Ising chain of four spins with a uniform cavity mode

With Pauli matrices X, Y, Z, and no cut-off on the quanta, whose energy is the unit,
H = h + a†a + gV(a + a†), g = 0.3,
h = X₁ + X₂ + X₃ + X₄ + Z₁Z₂ + Z₂Z₃ + Z₃Z₄,
V = Z₁ + Z₂ + Z₃ + Z₄.
Enclose the lowest energy E.

Bounds are rounded outwards (lower ones down, upper ones up). Gaps come from the printed numbers.

h has the lowest level −4.7588. With |A|² = A†A, dropping |a + gV|² leaves h − 0.09V² ≥ −4.942, where
V² = 4 + 2(Z₁Z₂ + Z₁Z₃ + Z₁Z₄ + Z₂Z₃ + Z₂Z₄ + Z₃Z₄).
The bound ignores the commutators
C = [h, V] = −2i(Y₁ + Y₂ + Y₃ + Y₄),
D = [V, C] = −4(X₁ + X₂ + X₃ + X₄),
C†C = 16 + 8(Y₁Y₂ + Y₁Y₃ + Y₁Y₄ + Y₂Y₃ + Y₂Y₄ + Y₃Y₄).

Eigenstates have ⟨[H, Va]⟩ = ⟨(C − V)a − gV²⟩ = 0. Adding cg times this and its adjoint turns the square into |a + g(1 − c)V − gcC|², and leaves h − g²[(1 + c²)V² − c(1 − c)D + c²C†C]. Its lowest level, a lower bound on E for any c, is at least −4.855 at c = 0.1, −4.837 at 0.15, −4.837 at 0.2, −4.854 at 0.25 and −4.890 at 0.3 (near the best of eleven values tried, 10 ms in all). For c = 0.2 the operator is
h − 0.0936V² + 0.0144D − 0.0036C†C = −0.432 + 0.9424(X₁ + X₂ + X₃ + X₄) − 0.0288(Y₁Y₂ + Y₁Y₃ + Y₁Y₄ + Y₂Y₃ + Y₂Y₄ + Y₃Y₄) + 0.8128(Z₁Z₂ + Z₂Z₃ + Z₃Z₄) − 0.1872(Z₁Z₃ + Z₁Z₄ + Z₂Z₄).

The adiabatic bound works with the coordinate q = (a + a†)/2 instead. The zero-point energy of an oscillator of frequency κ gives a†a ≥ (1 − κ²)q² − (1 − κ)/2, and what is left can be minimized at each q. The lowest level of h + 0.6qV is concave in q, so it lies above its chords, and its slope is at most 2.4 in size. At q = 0, ±0.2, …, ±1.4 it is at least −4.759, −4.768, −4.792, −4.834, −4.894, −4.971, −5.067, −5.182. With κ = 0.7 the worst piece is −4.759 − 0.045q + 0.51q² − 0.15, at q ≈ 0.044, so E ≥ −4.910. A finer and wider grid gives −4.819 at κ = 0.88, and a coherent state at q = 0 gives E ≤ −4.758.

Ritz gives −4.7980 with 1 quantum, −4.80069 with 2 and −4.8009167 with 4. From below, E ≥ x if every 16×16 pivot Fₙ = h + n − x − (n + 1)g²VFₙ₊₁⁻¹V is positive, where a completed square shows Fₙ ≥ n/2 for large n. With that and Ritz at 17 quanta, E is in [−4.8009179, −4.8009178] (50 ms). Relative to the shift from h's level (≈ 0.0421) the gaps are 335% (square), 86% (commutator) and 43% (adiabatic).

uncertified means | h | V² | D | C†C
lowest level at c = 0 | −4.74 | 2.22 | 13.56 | 21.76
at c = 0.2 | −4.75 | 2.05 | 13.25 | 22.60
Ritz state, with ⟨a†a⟩ ≈ 0.013 | −4.72 | 1.99 | 13.03 | 23.45

As g varies, with the lower bounds on the left:
g | square | commutator (c) | adiabatic (κ) | E | coherent state
0.075 | −4.770 | −4.764 (0.15) | −4.764 (0.99) | [−4.762, −4.761] | −4.758
0.15 | −4.802 | −4.777 (0.15) | −4.774 (0.97) | [−4.769, −4.768] | −4.758
0.225 | −4.858 | −4.801 (0.15) | −4.794 (0.93) | [−4.782, −4.781] | −4.758
0.3 | −4.942 | −4.837 (0.2) | −4.819 (0.88) | [−4.801, −4.800] | −4.758
0.45 | −5.226 | −4.951 (0.2) | −4.910 (0.7) | [−4.867, −4.866] | −4.758
0.6 | −5.816 | −5.217 (0.2) | −5.111 (0.3) | [−5.022, −5.021] | −4.758